A quadrilateral in the magnetic field B = 1.5

The vertices are (0, 0), (9, 0), (6, 3) and (0, 2). Bound the lowest eigenvalue λ₁ of the continuum (−i∇ − A)², with curl A = B and hard walls.

Bounds, including that on |A|, are rounded outwards (lower ones down, upper ones up). Percentages come from the printed bounds.

The flux is 1.5×19.5/2π = 4.66 quanta. Take A = B(−0.9y + 1.3, 0.1x − 0.5).

corner | A/B | squared
(0, 0) | (1.3, −0.5) | 1.94
(9, 0) | (1.3, 0.4) | 1.85
(6, 3) | (−1.4, 0.1) | 1.97
(0, 2) | (−0.5, −0.5) | 0.5

So |A| ≤ 1.41B, and by the triangle inequality no √λₙ moves faster than 1.41 per unit of B. If the bound so carried for level n exceeds Ritz value n − 1, Lehmann–Goerisch restores tight lower bounds below n. Each step thus spends at least one level. At B = 0, where Lehmann–Goerisch starts the chain from Liu's bound on a higher level, 1.6193 ≤ λ₁ ≤ 1.6194. Each row carries one bound to the next field, checks it against the Ritz value below it, and encloses λ₁ there.

at the old B | new B | carried bound | Ritz | λ₁
λ₂₈ ≥ 22.76 | 0.01 | (√22.76 − 0.0141)² ≥ 22.62 | λ₂₇ ≤ 21.90 | 1.619 to 1.620
λ₂₇ ≥ 21.56 | 0.02 | (√21.56 − 0.0141)² ≥ 21.42 | λ₂₆ ≤ 20.99 | 1.619 to 1.620
λ₂₅ ≥ 20.49 | 0.03 | (√20.49 − 0.0141)² ≥ 20.36 | λ₂₄ ≤ 19.98 | 1.619 to 1.620
λ₂₄ ≥ 19.63 | 0.05 | (√19.63 − 0.0282)² ≥ 19.38 | λ₂₃ ≤ 18.87 | 1.619 to 1.620
λ₂₂ ≥ 18.49 | 0.07 | (√18.49 − 0.0282)² ≥ 18.24 | λ₂₁ ≤ 17.79 | 1.620 to 1.621
λ₂₁ ≥ 17.64 | 0.12 | (√17.64 − 0.0705)² ≥ 17.05 | λ₂₀ ≤ 16.79 | 1.622 to 1.623
λ₂₀ ≥ 16.64 | 0.14 | (√16.64 − 0.0282)² ≥ 16.41 | λ₁₉ ≤ 16.00 | 1.623 to 1.624
λ₁₈ ≥ 15.55 | 0.21 | (√15.55 − 0.0987)² ≥ 14.78 | λ₁₇ ≤ 14.51 | 1.627 to 1.629
λ₁₇ ≥ 14.38 | 0.26 | (√14.38 − 0.0705)² ≥ 13.85 | λ₁₆ ≤ 13.65 | 1.632 to 1.633
λ₁₆ ≥ 13.57 | 0.27 | (√13.57 − 0.0141)² ≥ 13.46 | λ₁₅ ≤ 13.33 | 1.633 to 1.634
λ₁₅ ≥ 13.19 | 0.36 | (√13.19 − 0.1269)² ≥ 12.28 | λ₁₄ ≤ 12.19 | 1.644 to 1.645
λ₁₄ ≥ 12.08 | 0.39 | (√12.08 − 0.0423)² ≥ 11.78 | λ₁₃ ≤ 11.67 | 1.649 to 1.650
λ₁₃ ≥ 11.61 | 0.45 | (√11.61 − 0.0846)² ≥ 11.04 | λ₁₂ ≤ 10.91 | 1.658 to 1.659
λ₁₂ ≥ 10.85 | 0.52 | (√10.85 − 0.0987)² ≥ 10.20 | λ₁₁ ≤ 10.12 | 1.671 to 1.673
λ₁₁ ≥ 10.08 | 0.64 | (√10.08 − 0.1692)² ≥ 9.034 | λ₁₀ ≤ 8.991 | 1.698 to 1.699
λ₁₀ ≥ 8.958 | 0.68 | (√8.958 − 0.0564)² ≥ 8.623 | λ₉ ≤ 8.553 | 1.709 to 1.710
λ₉ ≥ 8.527 | 0.8 | (√8.527 − 0.1692)² ≥ 7.567 | λ₈ ≤ 7.537 | 1.743 to 1.744
λ₈ ≥ 7.508 | 0.87 | (√7.508 − 0.0987)² ≥ 6.976 | λ₇ ≤ 6.913 | 1.765 to 1.766
λ₇ ≥ 6.896 | 0.96 | (√6.896 − 0.1269)² ≥ 6.245 | λ₆ ≤ 6.207 | 1.796 to 1.797
λ₆ ≥ 6.188 | 1.07 | (√6.188 − 0.1551)² ≥ 5.440 | λ₅ ≤ 5.378 | 1.838 to 1.839
λ₅ ≥ 5.369 | 1.26 | (√5.369 − 0.2679)² ≥ 4.199 | λ₄ ≤ 4.169 | 1.920 to 1.921
λ₄ ≥ 4.163 | 1.43 | (√4.163 − 0.2397)² ≥ 3.242 | λ₃ ≤ 3.224 | 2.004 to 2.005
λ₃ ≥ 3.219 | 1.5 | (√3.219 − 0.0987)² ≥ 2.874 | λ₂ ≤ 2.550 | 2.04150 to 2.04155

After 23 steps with 606 quintic functions (8.7 s), 2.04150 ≤ λ₁ ≤ 2.04155, a width of 0.012% of the magnetic shift, which is about 2.04155 − 1.6193 = 0.42225. Also 2.549 ≤ λ₂ ≤ 2.550. The Landau bound λ₁ ≥ B reaches 73% of λ₁, and the diamagnetic bound, which is the field-free 1.6193, reaches 79%. Uncertified, the field-free state has the position covariance C ≈ [1.32, 0.047; 0.047, 0.242], so its shift B² det C/tr C ≈ 0.457 in the best linear gauge is 1.08 times the true one.